41 particles with the Riesz repulsion 1/r⁶ in a periodic 2D cell

41 identical classical particles lie in a periodic cell of area 41, which is a 1 : 2 rectangle. They and their images interact by v(r) = 1/r⁶. Enclose e₀, the least value of the energy per particle e.

Bounds, including those on the frustration, are rounded outwards (lower ones down, upper ones up). Gaps come from the printed bounds.

The edges are 4.528, 9.055, and the wave exp(2πik·x) with indices (n₁ n₂) has k² = q/82, where q = 4n₁² + n₂². Take Ewald's split v = s + w with s = ∫ exp(−τr²) τ² dτ/Γ(3) over τ > π, and let a hat denote the Fourier transform. Then e = b + ½ Σ s(r) + ½ Σ m ŵ(k). The first sum is over a particle's partners and images, averaged over particles, and the second over k ≠ 0, with m = |Σ exp(2πik·x)|²/1681. The constant is b = [ŵ(0) − w(0)]/2 = 1.2919. Both sums are nonnegative, so e₀ ≥ 1.291.

A Bravais lattice fits if its reciprocal basis has integer indices with determinant ±41. The best found are:
basis | q | first three r (partners) | ½ Σ s | ½ Σ m ŵ | e, at most
(3 7) (2 −9) | 85, 97 | 1.018 (2), 1.088 (2), 1.126 (2) | 0.6193 | 0.2053 | 2.117
(1 9) (4 −5) | 85, 89 | 1.018 (2), 1.042 (2), 1.189 (2) | 0.659 | 0.213 | 2.164
(4 3) (3 −8) | 73, 100 | 0.944 (2), 1.104 (2), 1.235 (2) | 0.8530 | 0.2462 | 2.392
(1 8) (5 −1) | 68, 101 | 0.911 (2), 1.11 (2), 1.33 (2) | 1.0619 | 0.2804 | 2.635
None of 304 numerical descents beats the first.

Following Delsarte and Yudin, move a function g(x) = Σ g_k cos(2πk·x)/41 from the first sum to the second. Both stay nonnegative if g lies below s summed over images and g_k ≥ −ŵ(k), and the bound rises by [g₀ − g(0)]/2. Linear programs find g, and Taylor bounds on boxes prove the inequality. Gaps are relative to the 0.825 between b and the upper bound. Unused waves have g_k = 0, so their ½ Σ m ŵ is dropped, which is listed for the best trial on the same scale. The relaxed (dual) optimum can give an unused wave an impossible m ≤ −0.002, and the first with k² < 5.5 is named.
q up to | waves | lower bound | gap | dropped | violated | seconds
25 | 42 | 1.384 | 89% | 25% | m(1 5) = −0.38 | 0.2
53 | 88 | 1.772 | 42% | 25% | m(3 5) = −0.55 | 0.4
89 | 142 | 1.872 | 30% | 13% | m(5 0) = −0.036 | 0.7
181 | 286 | 2.071 | 5.6% | under 0.1% | m(2 13) = −0.17 | 0.7
272 | 436 | 2.084 | 4.0% | under 0.1% | m(8 5) = −0.16 | 1.9
409 | 648 | 2.085 | 3.9% | under 0.1% | m(2 20) = −0.074 | 3.7
So 2.085 ≤ e₀ ≤ 2.117.

Some waves of the best certificate, with m averaged over those related by symmetry (uncertified; 0 means zero within the solvers' tolerance):
indices | number | q | k | ŵ | ŵ + g_k | m, relaxed | m, trial
(0 1) | 2 | 1 | 0.110 | 7.21 | 11.6 | 0 | 0
(0 2) | 2 | 4 | 0.221 | 5.89 | 9.75 | 0 | 0
(1 0) | 2 | 4 | 0.221 | 5.89 | 9.75 | 0 | 0
(3 6) | 4 | 72 | 0.937 | 0.185 | 0.067 | 0 | 0
(4 3) | 4 | 73 | 0.944 | 0.177 | 0.051 | 0 | 0
(2 8) | 4 | 80 | 0.988 | 0.128 | 0.0027 | 0 | 0
(4 4) | 4 | 80 | 0.988 | 0.128 | 0.015 | 0 | 0
(0 9) | 2 | 81 | 0.994 | 0.122 | 0.021 | 0 | 0
(1 9) | 4 | 85 | 1.018 | 0.102 | 0 | 0.035 | 0
(3 7) | 4 | 85 | 1.018 | 0.102 | 0 | 0.082 | 0.50
(4 5) | 4 | 89 | 1.042 | 0.0852 | 0 | 0.47 | 0
(2 9) | 4 | 97 | 1.088 | 0.0595 | 0 | 0.24 | 0.50
(0 10) | 2 | 100 | 1.104 | 0.0521 | 0 | 0.50 | 0
(3 8) | 4 | 100 | 1.104 | 0.0521 | 0 | 0.12 | 0
(4 6) | 4 | 100 | 1.104 | 0.0521 | 0 | 0.041 | 0
(5 0) | 2 | 100 | 1.104 | 0.0521 | 0 | 0.087 | 0
(5 1) | 4 | 101 | 1.110 | 0.0498 | 0 | 0.12 | 0
(1 10) | 4 | 104 | 1.126 | 0.0436 | 0.0028 | 0 | 0
(5 2) | 4 | 104 | 1.126 | 0.0436 | 0 | 0.10 | 0.50
(5 3) | 4 | 109 | 1.153 | 0.0349 | 0.00066 | 0 | 0
(8 5) | 4 | 281 | 1.851 | 2.41×10⁻⁵ | 0.0012 | 0 | 0.50
Over all waves, and from unrounded values, the trial's ½ Σ (ŵ + g_k) m is 6% of the gap, with 4% from (8 5), and its pairs' s − g is the rest.

The infinite triangular crystal has e = 2.0706. This cell provably frustrates it, by between 0.014 and 0.047 per particle.